Saturation field of competing exchange on the J₁–J₂–J₃ triangular lattice, J = (−1, 0.5, 0.8)

Spins 1/2 sit on the infinite J₁–J₂–J₃ triangular lattice. Its 2D cell has one site (A), and A(1,0) is A shifted by (1,0) cells. Each cell's nine bonds form three symmetry classes:
class 1, J₁ = −1: A–A(1,0), A–A(0,1), A–A(1,−1) (first neighbours, making a connected net)
class 2, J₂ = 0.5: A–A(1,1), A–A(2,−1), A–A(1,−2) (second neighbours, making separate nets)
class 3, J₃ = 0.8: A–A(2,0), A–A(0,2), A–A(2,−2) (third neighbours, making separate nets)
H = Σ J Sᵢ·Sⱼ − h Σ Sᶻᵢ counts each bond once, with ħ = 1. Bound h*, the least h at which the fully polarized state is a ground state.

Bounds are rounded outwards (lower ones down, upper ones up). Gaps and percentages come from the printed bounds.

Let p₁, p₂, p₃ average the singlet projector Π = 1/4 − S·S by class, and n average ν = 1/2 − Sᶻ. A cell's energy exceeds the polarized state's by 3p₁ − 1.5 p₂ − 2.4 p₃ + hn. Since 0 ≤ Πᵢⱼ ≤ νᵢ + νⱼ, and the antiferromagnetic couplings sum to 7.8 at A, h* ≤ 7.8.

A magnon is one flipped spin in a Bloch wave.

Each of these optimized states lies below the polarized one for h under its entry, by interval arithmetic.
state | h* ≥
one magnon, with Bloch phases (50°, 100°) per cell | 3.407
seven unentangled spins, repeated by (3,−4) (1,1), with n = 0.06 | 3.182
one 16-site cluster, repeated by (4,−4) (2,2), with n = 0.07 | 3.144
one 16-site cluster joined by four 4-site gates, repeated by (4,−4) (2,2), with n = 0.08 | 3.147
A search for compact bound states of two, three or four magnons found none that beats one magnon.

Spread the coefficients of 3p₁ − 1.5 p₂ − 2.4 p₃ + hn over a cluster to make an operator W, perhaps with added terms whose weights cancel over equivalent places. If W ≥ 0, then summing its symmetry copies shows that no state lies below the polarized one, so h* ≤ h. Here are six of 50 clusters tried with tuned weights, each the best trade-off of bound and simplicity in its size range, except V, picked as a weaker contrast:
I, a 5-site simplex: A, A(1,0), A(−1,0), A(0,−1), A(1,−2)
II, a 5-site simplex with two of its 30 neighbours: A, A(1,0), A(−1,0), A(0,−1), A(−1,1), A(1,−2), A(−1,2)
III, a 5-site simplex with four of its 30 neighbours: A, A(1,0), A(−1,0), A(0,1), A(0,−1), A(1,−1), A(−1,1), A(1,1), A(−1,−1)
IV, a 6-site simplex with six of its 30 neighbours: A, A(1,0), A(−1,0), A(0,−1), A(1,−1), A(1,−2), A(0,1), A(−1,1), A(−1,−1), A(0,−2), A(2,−1), A(2,−2)
V, a 6-site simplex with six of its 31 neighbours: A, A(0,1), A(2,0), A(1,1), A(1,−1), A(2,−1), A(0,−1), A(−1,1), A(0,2), A(2,1), A(3,−1), A(2,−2)
VI, a tetrahedron with ten of its 26 neighbours: A, A(1,0), A(0,1), A(1,1), A(2,−1), A(−1,2), A(2,0), A(1,−1), A(−1,1), A(0,2), A(−1,0), A(0,−1), A(2,1), A(1,2)
The table has the best h at which a search by Newton's method certified each, to 0.001, with the number of free weights in brackets.
cluster | sites | equal weights | tuned weights | added pair terms | added three-site terms | gap relative to 3.407 | seconds
I | 5 | 7.367 | 4.633 (5) | 4.566 (11) | 4.467 (19) | 31% | 0.5
II | 7 | 7.802 | 4.015 (12) | 3.998 (28) | 3.891 (68) | 14% | 2
III | 9 | 6.205 | 3.888 (11) | 3.800 (27) | 3.683 (83) | 8.1% | 6
IV | 12 | 4.146 | 3.774 (10) | 3.752 (28) | not run | 10% | 7
V | 12 | 4.450 | 4.163 (4) | 4.151 (10) | not run | 22% | 4
VI | 14 | 4.442 | 3.715 (21) | 3.682 (65) | not run | 8.1% | 31

At h = 3.78, number the sites of IV from 1 to 12 and share out these weights evenly:
Π, class 1, total 3: 1.09 over 1–2, 1–3, 2–5, 3–4, 4–6, 5–6; 0.95 over 1–4, 1–5, 4–5; 1.19 over 1–7, 1–8, 4–9, 4–10, 5–11, 5–12; −0.01 over 2–7, 2–11, 3–8, 3–9, 6–10, 6–12; −0.22 over 7–8, 9–10, 11–12
Π, class 2, total −1.5: −0.37 over 1–6, 2–4, 3–5; −0.54 over 1–9, 1–11, 4–8, 4–12, 5–7, 5–10; −0.59 over 2–8, 2–12, 3–7, 3–10, 6–9, 6–11
Π, class 3, total −2.4: −1.12 over 1–10, 1–12, 4–7, 4–11, 5–8, 5–9; −0.8 over 2–3, 2–6, 3–6; −0.48 over 7–11, 8–9, 10–12
ν, total 3.78: 0.41 over 1, 4, 5; 1.42 over 2, 3, 6; 1.95 over 7, 8, 9, 10, 11, 12
With 1 to 6 flipped spins, W's lowest levels are 0.00087, 0.00039, 0.023, 0.074, 0.26, 0.48, and no other sector of flipped spins goes below the least of them. Interval Cholesky factorization proves W ≥ 0.00038 outside the polarized state, where it vanishes, so h* ≤ 3.78. The table's 3.774 comes from a separate certificate at that h, with the weights tuned to seven decimals.

The best upper bound is the table's entry for VI with added pair terms, whose certificate isn't printed. So 3.407 ≤ h* ≤ 3.682. Cluster VI closes 94% of the distance from 7.8 to 3.407. No state tried beats the single magnon's 3.407, but the bounds leave room for one.